Temple and Schur bounds for Fe₄ as a cubane

All 4 sites are Fe³⁺ (s = 5/2). H = Σ J Sᵢ·Sⱼ over 6 bonds (model values, cm⁻¹):
J = 25 on 1–3
J = 20 on 1–4, 2–3, 2–4
J = 16 on 3–4
J = 15 on 1–2
Bound E(S), the lowest energy of total spin S, and find the ground state's spin.

Bounds are rounded outwards (lower ones down, upper ones up), and the squared elements w and the terms of Schur's sum are rounded up. Errors and differences come from the printed numbers.

With S(…) summing spins, H is H₀ = 15 S₁·S₂ + 16 S₃·S₄ + 20 S(1,2)·S(3,4) plus V = 5 S₁·S₃. If S(1,2) and S(3,4) have spins a and b, H₀ has Kambe's levels ε = −2.5 a(a+1) − 2 b(b+1) + 10 S(S+1) − 271.25. Also 5 S₁·S₃ ≥ −5×(5/2)×(5/2 + 1) = −43.75.

By Weyl, a sector's nth level is at least its nth ε − 43.75; ρ is this bound for n = 2. Its first Kambe state has ⟨H⟩ = η ≥ E, where each bond of V adds J × projection factors × the dot product of the groups it joins. V's squared elements w to other states follow from 6j symbols, and only nonzero ones are listed. Temple gives E ≥ η − Σw/(ρ − η) if η < ρ. The Schur complement gives E ≥ L if L < ρ and Σ w/(ε − 43.75 − L) ≤ η − L.

S = 0, 6 multiplets: (a, b) = (5, 5) at ε = −406.25, (4, 4) at −361.25, (3, 3) at −325.25, (2, 2) at −298.25, …
  η = −406.25 + 5×(1/2)×(1/2)×(−30) = −443.75, and ρ = −405.
  To (4, 4) at −361.25: w = 5²×275/144 < 47.75
  Temple: E ≥ −443.75 − 47.75/38.75 ≥ −444.983.
  Schur: L = −444.946 works, as 47.75/39.946 ≤ 1.1954 ≤ 1.196.

S = 1, 15 multiplets: (a, b) = (5, 5) at ε = −386.25, (5, 4) at −366.25, (4, 5) at −361.25, (4, 4) at −341.25, …
  η = −386.25 + 5×(1/2)×(1/2)×(−29) = −422.5, and ρ = −410.
  To (5, 4) at −366.25: w = 5²×3/8 = 9.375
  To (4, 5) at −361.25: w = 5²×3/8 = 9.375
  To (4, 4) at −341.25: w = 5²×11/6 < 45.84
  Temple: E ≥ −422.5 − 64.59/12.5 ≥ −427.668.
  Schur: L = −424.763 works, as 9.375/14.763 + 9.375/19.763 + 45.84/39.763 ≤ 0.6351 + 0.4744 + 1.1529 = 2.2624 ≤ 2.263.

Diagonalization certifies −444.59074 ≤ E(0) ≤ −444.59073. Errors from that upper end, relative to η − E ≈ −443.75 + 444.59073 = 0.84073, with Schur and Ritz keeping the lowest Kambe states exactly:
  Weyl: ≥ −450 (643%)
  Temple: ≥ −444.983 (47%)
  1 state: ≥ −444.946 (42%), ≤ −443.75 (100%)
  2 states: ≥ −444.5988 (0.96%), ≤ −444.568 (2.7%)
  3 states: ≥ −444.59089 (0.019%), ≤ −444.59026 (0.056%)
Second-order perturbation theory, −443.75 − 47.75/45 ≈ −444.811, is too low by 26% of η − E.

For other spins Weyl gives E(2) ≥ −390 from (5, 5), E(3) ≥ −330 from (5, 5), E(4) ≥ −250 from (5, 5), and no less for the rest. So S = 0 is lowest, by between −424.763 + 444.59073 = 19.82773 and −422.5 + 444.59074 = 22.09074 cm⁻¹.